Partition function of an Ising spin glass on a bipyramid over an 8-gon

Spins σ = ±1 on sites a to j have H = −ΣJσσ′ over 24 bonds.
J = 1: ab, ad, ae, af, bc, bi, cj, de, dj, ef, ij
J = −1: ac, ag, ah, ai, bj, cd, ej, fg, fj, gh, gj, hi, hj
Bound ln Z at kT = 2.

Bounds are rounded outwards (lower ones down, upper ones up), and the gaps between them come from the printed numbers.

As a trial state, keep only the tree ab, ad, ae, af, cd, ej, fg, hi, ij. Correlations multiply along it, with t = tanh(1/2) = 0.4621, so the other bonds' J⟨σσ⟩ are: ac via d, t²; ag via f, t²; ah via eji, −t⁴; ai via ej, t³; bc via ad, −t³; bi via aej, −t⁴; bj via ae, t³; cj via dae, t⁴; de via a, t²; dj via ae, −t³; ef via a, t²; fj via ae, t³; gh via faeji, t⁶; gj via fae, −t⁴; hj via i, t². Gibbs–Bogoliubov adds (5t² + t³ − 2t⁴ + t⁶)/T to 10 ln 2 + 9 ln cosh(1/2), so ln Z ≥ 8.554. Retuning the tree's correlations gives 9.115, with ae moving most, to 0.93.

If a random tree contains each bond with probability ρ, then H is the mean of tree models with couplings J/ρ, and convexity bounds ln Z from above. With the three trees
ab, ac, ae, ah, dj, ef, fj, gh, hi
ad, ag, ai, bc, cj, ej, fg, hj, ij
af, ah, bi, bj, cd, cj, de, ef, gj
equally likely, ln Z ≤ 10 ln 2 + 7 ln cosh(3/2) + 2 ln cosh(3/4) ≤ 13.437. Over all 150,528 spanning trees, ρ is the effective resistance: 59/168 on ab, ac, ad, ae, af, ag, ah, ai, bj, cj, dj, ej, fj, gj, hj, ij; 71/168 on bc, bi, cd, de, ef, fg, gh, hi. That gives 13.314.

Any n sites can hold Σρ ≤ n − 1, and within that limit the best ρ evens out |J|/ρ. The densest part is the whole graph, with Σ|J| = 24 for nine tree bonds. So ln Z ≤ 10 ln 2 + 9 ln cosh(4/3) ≤ 13.298, whatever the signs.

Splitting Z by the relative signs of some spins merges them into one, which feels the sum of their fields. Each line bounds one branch's ln Z with its own best ρ, after any constant ΣJσσ′/T among the merged spins.
a = j: field 2d − 2g − 2h; 9 ln 2 + 2 ln cosh(5/4) + ln cosh(1) + 2 ln cosh(3/4) + 3 ln cosh(2/3) ≤ 9.0826
a = −j: field 2b − 2c + 2e + 2f − 2i; 9 ln 2 + 3 ln cosh(4/3) + 2 ln cosh(5/4) + ln cosh(1) + 2 ln cosh(3/4) ≤ 10.5823
a = j = b: field c + 2d − 2g − 2h + i; 8 ln 2 + 2 ln cosh(5/4) + 3 ln cosh(1) + 2 ln cosh(3/4) ≤ 8.635
a = j = −b: field −c + 2d − 2g − 2h − i; 8 ln 2 + 2 ln cosh(5/4) + 3 ln cosh(1) + 2 ln cosh(3/4) ≤ 8.635
a = −j = b: field −c + 2e + 2f − i; 1 + 8 ln 2 + 2 ln cosh(5/4) + 2 ln cosh(3/4) + 3 ln cosh(2/3) ≤ 8.956
a = −j = −b: field −3c + 2e + 2f − 3i; −1 + 8 ln 2 + 2 ln cosh(3/2) + 2 ln cosh(5/4) + ln cosh(1) + 2 ln cosh(3/4) ≤ 8.478
a = j = b = h: field c + 2d − 3g; −1 + 7 ln 2 + ln cosh(3/2) + 2 ln cosh(1) + 2 ln cosh(3/4) ≤ 6.092
a = j = b = −h: field c + 2d − g + 2i; 1 + 7 ln 2 + 3 ln cosh(1) + 3 ln cosh(2/3) ≤ 7.776
a = j = −b = h: field −c + 2d − 3g − 2i; −1 + 7 ln 2 + ln cosh(3/2) + 3 ln cosh(1) + 2 ln cosh(3/4) ≤ 6.526
a = j = −b = −h: field −c + 2d − g; 1 + 7 ln 2 + 2 ln cosh(1) + 3 ln cosh(2/3) ≤ 7.343
a = −j = b = h: field −c + 2e + 2f − g − 2i; 1 + 7 ln 2 + 2 ln cosh(5/4) + 2 ln cosh(1) + 2 ln cosh(3/4) ≤ 8.508
a = −j = b = −h: field −c + 2e + 2f + g; 1 + 7 ln 2 + 2 ln cosh(5/4) + ln cosh(1) + 2 ln cosh(3/4) ≤ 8.074
a = −j = −b = h: field −3c + 2e + 2f − g − 4i; −1 + 7 ln 2 + ln cosh(2) + ln cosh(3/2) + 2 ln cosh(5/4) + 2 ln cosh(1) ≤ 8.172
a = −j = −b = −h: field −3c + 2e + 2f + g − 2i; −1 + 7 ln 2 + ln cosh(3/2) + 2 ln cosh(5/4) + 3 ln cosh(1) ≤ 7.281
The table sums Z over these branches and those of further splits, giving each its own retuned tree for the lower bound. The spins are picked greedily for the upper bound, in an untimed search. Gaps are relative to ln Z − 10 ln 2, which by enumeration is 2.614.
spins merged | ln Z ≥ | ln Z ≤ | gap | time
aj | 9.319 | 10.784 | 56% | 0.09 s
ajb | 9.384 | 10.078 | 27% | 0.2 s
ajbh | 9.464 | 9.810 | 13% | 0.2 s
ajbhf | 9.496 | 9.693 | 7.5% | 0.3 s
ajbhfd | 9.544 | 9.545 | 0.038% | 0.05 s

Of 16 rings of 3 bonds, 10 are frustrated; of 44 rings of 4 bonds, 21 are frustrated. Enumeration gives the levels −14 (×4), −10 (×36), −6 (×160), −2 (×336), … and ln Z = 9.545. Bethe's choice ρ = 1 gives 9.814, which the bounds already show to be too high. At other temperatures, without branching, ln Z is bounded as follows.
T | tree ≥ | exact | reweighted ≤
8 | 7.01 | 7.11 | 7.43
4 | 7.33 | 7.63 | 8.80
1 | 15.46 | 15.55 | 24.74
1/2 | 29.38 | 29.39 | 48.70